Local-energy lower bounds in the S sector of (p̄, μ⁻, ⁷Li)

Particle 1 is an antiproton of mass 8.88, 2 is a muon of mass 1, and 3 is a ⁷Li nucleus of mass 61.84, idealized as nonrelativistic point charges in continuous space. With ħ, e and the muon's mass set to 1,
H = p₁²/17.76 + p₂²/2 + p₃²/123.68 − 3/r₁ − 3/r₂ + 1/r₁₂,
where r₁ and r₂ are measured from particle 3 and p₃ = −p₁ − p₂.
The S sector has L = 0 and even parity. Its continuum starts at E∞ = −34.94239819…, the 1s energy of (p̄, ⁷Li), whose reduced mass is about 7.765. Bound the bottom E₁ of its spectrum from below without knowing any higher level, with gaps relative to the binding energy B = E∞ − E₁.

Bounds and the final range are rounded outwards (lower ends down, upper ends up). Gaps come from the printed numbers.

Barta's inequality. Take φ = exp(−S), which needn't be normalizable. Writing ψ = φf gives ⟨H⟩ = ∫ |φ|² Σᵢ|∇ᵢf|²/(2mᵢ) + ⟨Hφ/φ⟩, so E₁ is at least the infimum of the local energy Hφ/φ = V + Σᵢ(ΔᵢS − |∇ᵢS|²)/(2mᵢ). The poles of the potential V cancel if S's slope in each distance is exactly that pair's reduced mass times its attraction, here 7.7649774 × 3, (1546/1571) × 3 and −(222/247) × 1. That gives S₀ ≈ 23.2949r₁ + 2.95226r₂ − 0.898785r₁₂ and, with θᵢ the angle at particle i,
Hφ/φ ≈ −39.820 + 2.358 cos θ₁ + 2.653 cos θ₂ − 1.112 cos θ₃.
This is least on a straight line, since a stationary triangle would need all three cosines' coefficients to share a strict sign. With particle 1, 2 or 3 in the middle it is −40.637, −41.227 or −33.697, so E₁ ≥ −41.23. Dropping the repulsion and p₃² gives −44.46, which is worse. From above, 111 Hylleraas terms give E₁ ≤ −36.93869, which sets the scale B ≈ 1.996.

Cubic corrections. Take S = S₀ + P/(ℓ² + r₁² + r₂²) with ℓ = 0.2, where the cubic P leaves those slopes unchanged wherever two particles meet. Hφ/φ is concave in P, so the best P solves a convex problem. Its terms were dropped one at a time, always the one least missed on a sample of triangles. The table admits them in the reverse order, and gives the best bound so far:
term added | E₁ ≥ | gap/B
r₂² | −41.23 | 2.1
r₁³ | −40.99 | 2.0
r₂(r₁² − r₁₂²) | −39.39 | 1.2
r₂³ | −38.28 | 0.67
[r₁r₂(r₁ + r₂ − r₁₂) + r₁₂(r₁² + r₂²)/2] | −38.11 | 0.59
r₁(r₂² − r₁₂²) | −38.04 | 0.55
r₁₂³ | −37.635 | 0.35
r₁² | −37.43 | 0.25
r₁₂² | −37.419 | 0.24
r₁₂(r₁² − r₂²) | −37.417 | 0.24
With all the terms, ℓ = 0.08 gives −37.472, ℓ = 0.4 gives −37.554 and ℓ = 1 gives −37.893.

Certificates. Clearing denominators turns Hφ/φ − E into a polynomial of degree 11, and its Bernstein coefficients are checked to be nonnegative on boxes of size and shape that cover all triangles, however large. With P's coefficients rounded, which can cost a little,
P = 0.27r₂² − 2.1r₁³ − 0.72r₂(r₁² − r₁₂²) proves E₁ ≥ −39.43;
P = 0.094r₂² − 3.1r₁³ − 0.43r₂³ − 0.69r₂(r₁² − r₁₂²) proves E₁ ≥ −38.31;
P = 0.272r₁² + 0.0839r₂² − 2.99r₁³ − 0.912r₂³ − 0.414r₁₂³ − 0.637r₁(r₂² − r₁₂²) − 0.996r₂(r₁² − r₁₂²) + 0.888[r₁r₂(r₁ + r₂ − r₁₂) + r₁₂(r₁² + r₂²)/2] proves E₁ ≥ −37.433. On a few triangles, the local energy of S₀ compares as follows with that for the last P, whose three parts use the unrounded slopes:
r₁, r₂, r₁₂ | Hφ/φ for S₀ | S's three slopes | V | terms linear in S | quadratic term | Hφ/φ
0.07, 0.14, 0.14 | −37.19 | 23.2, 2.82, −0.444 | −57.14 | 58.61 | −37.76 | −36.29
0.07, 0.14, 0.21 | −33.70 | 23.3, 3.14, −0.516 | −59.52 | 62.15 | −36.04 | −33.41
0.07, 0.35, 0.42 | −33.70 | 23.3, 2.38, −0.0266 | −49.048 | 48.977 | −36.875 | −36.946
0.14, 0.07, 0.07 | −41.23 | 22.0, 3.04, −0.615 | −50.00 | 53.96 | −37.47 | −33.51
0.14, 0.7, 0.7 | −37.10 | 23.2, 1.95, 0.250 | −24.29 | 24.24 | −37.12 | −37.17
0.21, 0.28, 0.35 | −36.28 | 21.8, 2.81, −0.0441 | −22.1429 | 21.2182 | −34.5437 | −35.4684
0.35, 0.14, 0.28 | −39.19 | 20.3, 3.59, −0.212 | −26.42857 | 33.01811 | −33.76476 | −27.17522
0.42, 0.56, 0.7 | −36.28 | 21.3, 2.85, 0.149 | −11.0714 | 10.2776 | −33.8141 | −34.6079

What holds the cubic bound down at ℓ = 0.2. The dual optimum (uncertified) is a distribution over the triangles where Hφ/φ is least. Each row merges nearby triangles and shows the heaviest:
weight | r₁, r₂, r₁₂
54% | 0.090, 0.366, 0.410
22% | ≈ 0, 0.295, 0.295 (flat)
16% | infinitely large, as 1.00 : 0.74 : 0.26 (flat)
5% | infinitely large, as 0.02 : 0.98 : 1.00
3% | 0.0788, ≈ 0, 0.0788 (flat)
< 1% | all others

Higher degrees. Take S = S₀ + P/(ℓ² + r₁² + r₂²)ⁿ, with P of degree 2n + 1 and ℓ from a coarse scan:
n | coefficients | ℓ | E₁ ≥ | gap/B | seconds
1 | 10 | 0.2 | −37.417 | 0.24 | 3
2 | 40 | 0.2 | −36.974 | 0.018 | 30
3 | 98 | 0.2 | −36.94635 | 0.0038 | 100
So −36.94635 ≤ E₁ ≤ −36.93869. The binding energy lies between 1.99629 and 2.00396.